Pair binding on a seven-site cluster with 18 bonds in the repulsive Hubbard model, over a range of U

The seven sites have one orbital each, and the 18 bonds are 1–2–…–7, 1–3, 1–4, 1–5, 1–6, 1–7, 2–4, 2–5, 2–6, 2–7, 3–5, 3–6 and 4–6. The Hamiltonian is H = −t Σ hᵢⱼ + U Σ nᵢ↑nᵢ↓, where hᵢⱼ = Σσ (c†ᵢσ cⱼσ + h.c.) hops along a bond. Here t = 1, so energies are in units of t.

E(N) is the lowest energy of this finite model with N electrons, and Δ = E(6) + E(4) − 2E(5) is negative when a pair binds. What is its sign throughout 6 ≤ U ≤ 16?

Lower bounds are rounded down, intervals where Δ's sign is proved are rounded inwards, and those that contain a change of sign outwards. Percentages come from the printed intervals.

The one-electron levels are −5.297, −0.598, 1 (four times) and 1.894, so five free electrons leave an open shell, with one in the four orbitals at 1. Values on a grid prove nothing in between, but each E is a minimum of functions linear in U, and so is concave. It therefore lies above the chord through any two lower bounds, between their points, and below the straight line ⟨H(U)⟩ of any one trial state, whose slope is that state's number of doubly occupied sites. The lower bounds below come from verified Cholesky factorizations (the numbers of multiplets are 441 for N = 4, 735 for N = 5 and 1225 for N = 6; 3.0 s in all), and the lines from the lowest state at each point, rounded upwards.

U | E(4) ≥ | line above E(4) | E(5) ≥ | line above E(5) | E(6) ≥ | line above E(6)
6 | −9.3145 | −10.5857 + 0.2119U | −7.5587 | −9.2146 + 0.276U | −5.8381 | −7.7547 + 0.3195U
7 | −9.1191 | −10.3803 + 0.1802U | −7.3086 | −8.8513 + 0.2204U | −5.5451 | −7.426 + 0.2688U
8 | −8.9519 | −10.1929 + 0.1552U | −7.1051 | −8.6088 + 0.188U | −5.2970 | −7.1284 + 0.229U
9 | −8.8072 | −10.0221 + 0.135U | −6.9305 | −8.3899 + 0.1622U | −5.0845 | −6.8584 + 0.1972U
10 | −8.6807 | −9.866 + 0.1186U | −6.7791 | −8.1916 + 0.1413U | −4.9008 | −6.6131 + 0.1713U
11 | −8.5691 | −9.7232 + 0.105U | −6.6467 | −8.0116 + 0.1241U | −4.7406 | −6.3898 + 0.15U
12 | −8.4701 | −9.5922 + 0.0936U | −6.5300 | −7.8476 + 0.1099U | −4.5997 | −6.1864 + 0.1323U
16 | −8.1645 | −9.1626 + 0.0624U | −6.1754 | −7.3189 + 0.0715U | −4.1758 | −5.532 + 0.0848U

The lines above the mean of E(4) and E(6) from U = 11 and 12 meet at U ≈ 11.4914, at a height of −6.5913. The rival chord, under E(5), is at −6.5894 there and clears both ends too, so Δ < 0 on that whole interval. Between U = 12 and 16, the chord under E(5) minus the line −7.8893 + 0.11295U above the mean of E(4) and E(6) goes from 0.0039 to −0.0933, which gives Δ < 0 from 12 up to 12.16. Between U = 16 and 12, the chord under the mean of E(4) and E(6) minus the line −7.3189 + 0.0715U above E(5) goes from 0.00475 to −0.0740, which gives Δ > 0 from 16 down to 15.76. The points were chosen one at a time, each near the middle of a stretch that was still open, skipping any where Δ is numerically near 0 at both ends. Using every interval's chords and the lines from its two ends, they decide this much:

point added | proved | share of the range left open
6 and 16 | Δ < 0 on (6, 6.13); Δ > 0 on (15.94, 16) | 98%
12 | Δ < 0 on (6, 6.18) and (11.94, 12.16); Δ > 0 on (15.76, 16) | 94%
8 | Δ < 0 on (6, 6.44), (7.46, 8.38) and (11.88, 12.16); Δ > 0 on (15.76, 16) | 81%
10 | Δ < 0 on (6, 6.44), (7.46, 8.64), (9.4, 10.53) and (11.67, 12.16); Δ > 0 on (15.76, 16) | 65%
11 | Δ < 0 on (6, 6.44), (7.46, 8.64) and (9.4, 12.16); Δ > 0 on (15.76, 16) | 54%
7 | Δ < 0 on (6, 8.64) and (9.4, 12.16); Δ > 0 on (15.76, 16) | 44%
9 | Δ < 0 on (6, 12.16); Δ > 0 on (15.76, 16) | 36%

Δ changes sign somewhere in 12.16 ≤ U ≤ 15.76. Repulsion alone thus binds a pair here: at U = 7, two copies of the cluster gain at least 0.0461 (in units of t) by holding 4 and 6 electrons instead of 5 each.